Rydberg blockade on a king's graph with vacancies (13 atoms), at detuning Δ = −1

13 atoms sit on a square grid of spacing 1 (dots are empty):
  .  1  2  3
  4  5  6  7
  .  8  9  .
 10 11 12 13
A radius of 1.6 blockades 29 pairs. No such pair may be doubly excited. In units of half the Rabi frequency, H = −Σ σˣᵢ − Δk on the allowed configurations, where k counts excited atoms and Δ = −1. Bound the lowest energy E₀.

Bounds, including those on Hψ/ψ, ⟨k⟩ and the cliques' levels, are rounded outwards (lower ones down, upper ones up). Widths come from the printed bounds.

Keeping the blockade only inside the cliques {1,4,5}, {2,3,6,7}, {8,10,11}, {9,12,13} enlarges the space, which can only lower the energy. Each clique is then a superatom whose drive grows as √size, with lowest level −(−1 + √(1 + 4×4))/2 > −1.562 and −(−1 + √(1 + 4×3))/2 > −1.303, so E₀ ≥ −1.562 − 3×1.303 = −5.471.

Off-diagonal elements are ≤ 0, so E₀ ≥ min Hψ/ψ for any ψ > 0 (Barta). The N(k) configurations with k excitations leave at most F(k) atoms free to be excited. Take ψ = 0.43ᵏ. Then Hψ/ψ (last column) is lowest for an excited set that leaves the most free:
k | N | such a set | its free atoms | F | −k/0.43 + k − 0.43F ≥
0 | 1 | {} | {1…13} | 13 | −5.59
1 | 13 | {10} | {1…7,9,12,13} | 10 | −5.63
2 | 49 | {4,10} | {2,3,6,7,9,12,13} | 7 | −5.67
3 | 66 | {4,10,12} | {2,3,6,7} | 4 | −5.7
4 | 29 | {1,3,8,13} | {} | 0 | −5.31
So this ψ gives E₀ ≥ −5.70. From above, ψ = 0.4ᵏ weights the rows by N×0.16ᵏ ≈ 1, 2.08, 1.25, 0.270, 0.0190. The unrounded weights give ⟨k⟩ ≥ 1.184, so E₀ ≤ −(−1 + 2/0.4)⟨k⟩ ≤ −4.73.

Now let ψ be any function of k. Barta gives E₀ ≥ −5.64 if every ratio r(k) = ψ(k+1)/ψ(k) has F(k)r(k) ≤ 5.64 + k − k/r(k−1). Rounding each down:
  r(0) = 5.64/13 → 0.433
  r(1) = (5.64 + 1 − 1/0.433)/10 → 0.433
  r(2) = (5.64 + 2 − 2/0.433)/7 → 0.431
  r(3) = (5.64 + 3 − 3/0.431)/4 → 0.419
and finally 5.64 + 4 − 4/0.419 ≈ 0.093 ≥ 0. This is a tridiagonal eigenproblem with squared off-diagonals (k+1)F(k) = 13, 20, 21, 16. Rayleigh's upper bound replaces F(k) by its mean (k+1)N(k+1)/N(k), giving 13, 2²×49/13 ≈ 15.1, 3²×66/49 ≈ 12.1, 4²×29/66 ≈ 7.03.

Or each excited atom brings its own factor:
atoms | neighbours | factor | true occupation ≈
10 | 10: {8,11} | 0.53 | 0.17
13 | 13: {9,12} | 0.53 | 0.17
3 | 3: {2,6,7} | 0.41 | 0.12
4 | 4: {1,5,8} | 0.5 | 0.14
1 | 1: {2,4,5,6} | 0.41 | 0.10
7 | 7: {2,3,6,9} | 0.41 | 0.10
11 | 11: {8,9,10,12} | 0.38 | 0.09
12 | 12: {8,9,11,13} | 0.38 | 0.09
2 | 2: {1,3,5,6,7} | 0.35 | 0.06
5 | 5: {1,2,4,6,8,9} | 0.41 | 0.06
6 | 6: {1,2,3,5,7,8,9} | 0.35 | 0.04
8 | 8: {4,5,6,9,10,11,12} | 0.37 | 0.04
9 | 9: {5,6,7,8,11,12,13} | 0.37 | 0.04
Of the 158 configurations, none is worse than the first of these three:
  {1,7,8,13} excited, none free: 4 − 2/0.41 − 1/0.37 − 1/0.53 ≥ −5.468
  {1,3,9,10} excited, none free: 4 − 2/0.41 − 1/0.37 − 1/0.53 ≥ −5.468
  {1,3,8,13} excited, none free: 4 − 2/0.41 − 1/0.37 − 1/0.53 ≥ −5.468
So E₀ ≥ −5.468, against −5.70 with one factor.

Barta's and Rayleigh's bounds, each optimized separately, with parameters counted after symmetry and widths relative to the 4.8436 that driving provably gains:
  ψ(k), from the two tridiagonal eigenvalues (4 parameters): [−5.6341, −4.7496], 18%
  a factor per excited atom (13 parameters): [−5.4084, −4.8355], 12%
  × a function of k (16 parameters): [−5.1117, −4.8378], 5.7%
  × a factor per free atom (26 parameters): [−4.8754, −4.8434], 0.66%
  × pair factors at distance 2 in the blockade graph (52 parameters): [−4.8602, −4.8435], 0.34%
  eigenvector (all 158 configurations): [−4.8437, −4.8436]

Elsewhere ψ(k) gives [−2.80, −2.58] at Δ = −4, [−7.46, −6.15] at Δ = 0, [−12.65, −10.89] at Δ = 2 and [−80.79, −80.35] at Δ = 20. For large Δ the ends approach −4Δ − 16/Δ and −4Δ − 7.03/Δ.